The ³F terms of f¹⁰ with contact repulsion: a test of Hund's first rule by pair counting

Ten spin-½ fermions occupy the 14 states of one l = 3 shell, without spin–orbit coupling. With n_λ the number of pairs of orbital angular momentum λ,
H = 100 n₀ + 27 n₂ + 18 n₄ + 23 n₆,
scaled and rounded from a contact repulsion. Bound E, the lowest of the four ³F terms, and compare it with the term that Hund's rules pick.

Bounds are rounded outwards (lower ones down, upper ones up), and the distance to Hund's term up. Gaps and percentages come from the printed numbers.

Hund's term ⁵I occurs once and contains the determinant with m = 3, …, −3 up and m = 3, 2, 1 down. That has n₀ = 3/7, n₁ = 30/7, n₂ = 15/7, n₃ = 32/3, n₄ = 27/7, n₅ = 379/21 and n₆ = 39/7, so E(⁵I) ≈ 298.29.

Minimizing ⟨H⟩ over mean n_λ ≥ 0, under conditions that every state obeys, bounds E from below. Of the 45 pairs, spin 1 makes Y = n₁ + n₃ + n₅ = S(S + 1)/2 + 3·10·8/8 = 31 triplets. L = 3 fixes X = 2 n₁ + 6 n₂ + 12 n₃ + 20 n₄ + 30 n₅ + 42 n₆ at 12 + 10·8·12 = 972. So E ≥ 252.0, at n₃ = 119/9, n₄ = 14 and n₅ = 160/9. The squares of the charge and spin multipoles of rank k ≤ 6 can't be negative: G_k = 10 + 2 Σ R_k n_λ ≥ 0 and G′_k = 30 + 2 (Σ_(λ odd) − 3 Σ_(λ even)) R_k n_λ ≥ 0, with the 6j symbol R_k = 7(−1)^λ{3 3 λ; 3 3 k}. The four holes form pairs too. In a channel of w = 2λ + 1 (singlet) or 3(2λ + 1) (triplet) states, reordering the operators counts h_λ = n_λ + w(1 − 2·10/14) ≥ 0 of them, so n₀ ≥ 3/7, n₁ ≥ 27/7, n₂ ≥ 15/7, n₃ ≥ 9, n₄ ≥ 27/7, n₅ ≥ 99/7 and n₆ ≥ 39/7. With v particles unpaired (the seniority), the quasi-spin Casimir gives n₀ = (10 − v)(6 − v)/28. The levels divide into 1 with v = 2 and 3 with v = 4, so n₀ ≤ 8/7.

Each step imposes the violated condition that raises the bound most. Only the closest runners-up are named, and bounds come from the unrounded minima.
1. Imposing n₀ ≥ 3/7 gives E ≥ 287.1, at n₀ = 3/7, n₃ = 803/63, n₄ = 95/7 and n₅ ≈ 18.25. In its place, G′₄ (which was −25) would give 281.8, n₆ ≥ 39/7 would give 279.8 and n₂ ≥ 15/7 would give 271.2.
2. G′₄ = 30 − (198 n₀ − 11 n₁ − 99 n₂ + 11 n₃ + 97 n₄ + 17 n₅ + 9 n₆)/33 is −26.1 there. Imposing G′₄ ≥ 0 gives E ≥ 319.3, at n₀ = 3/7, n₁ = 464/35, n₄ = 392/55, n₅ = 621/35 and n₆ ≈ 6.44. In its place, n₆ ≥ 39/7 would give 315.0, n₂ ≥ 15/7 would give 306.4 and G₂ (which was −22) would give 300.0.
3. Imposing n₃ ≥ 9 gives E ≥ 324.2, at n₀ = 3/7, n₁ = 577/70, n₃ = 9, n₄ = 338/55, n₅ = 963/70 and n₆ ≈ 7.43. In its place, G₃ (which was −17) would give 324.0.
4. Imposing n₂ ≥ 15/7 gives E ≥ 325.8, at n₀ = 3/7, n₁ = 307/70, n₂ = 15/7, n₃ = 9, n₄ ≈ 7.55, n₅ ≈ 17.61 and n₆ ≈ 3.88. In its place, G₆ (which was −4.1) would give 325.1.
5. Imposing n₆ ≥ 39/7 gives E ≥ 334.2, at n₀ = 3/7, n₂ = 15/7, n₃ = 161/9, n₄ = 41/7, n₅ = 118/9 and n₆ = 39/7. In its place, G₂ (which was −3.2) would give 330.1.
6. Imposing n₁ ≥ 27/7 gains nothing, but moves the minimum to n₀ = 3/7, n₁ = 27/7, n₂ = 15/7, n₃ = 107/9, n₄ = 41/7, n₅ = 961/63 and n₆ = 39/7.
Now all 19 hold. The linear program's multipliers give a certificate, in which no term after the first is negative in this sector. Using Σ n_λ = 45,
H = 2340/7 + 82 h₀ + 9 h₂ + 5 h₆ − 18 (Y − 31) ≥ 2340/7.

The best ³F vector in 20 determinants, with n_λ ≈ 0.43, 4.81, 2.33, 10.50, 5.47, 15.69, 5.77, gives E ≤ 337.0. Its excess of 2.8 over 334.2 comes from the certificate's terms (multiplier times value in the unrounded state), led by 9·0.186 for h₂ (60%) and 5·0.197 for h₆ (35%). The other 5% is rounding. The linear program (3 ms) leaves a gap of 7.2% of 38.8, that vector's distance to ⁵I. For O cubic in the fermion operators, O†O + OO† ≥ 0 has no three-body part. These T1 and T2 conditions (80 ms) don't change the figure.
So 35.9 ≤ E − E(⁵I) ≤ 38.8. The ³F terms obey Hund's first rule, as is proved from step 2 on.

Lower and upper bounds on the lowest term of each of these types, measured from ⁵I:
term | how many | linear program | + T1, T2 | at most
³P | 3 | 35.9 | 35.9 | 36.7
³D | 2 | 35.9 | 35.9 | 40.9
³F | 4 | 35.9 | 35.9 | 38.8
³G | 3 | 35.9 | 35.9 | 37.9
³H | 4 | 35.9 | 36.6 | 39.7
³I | 2 | 35.9 | 37.8 | 40.9
³K | 2 | 36.8 | 39.2 | 41.2
³L | 1 | 38.7 | 40.8 | 42.7
³M | 1 | 41.8 | 43.9 | 44.8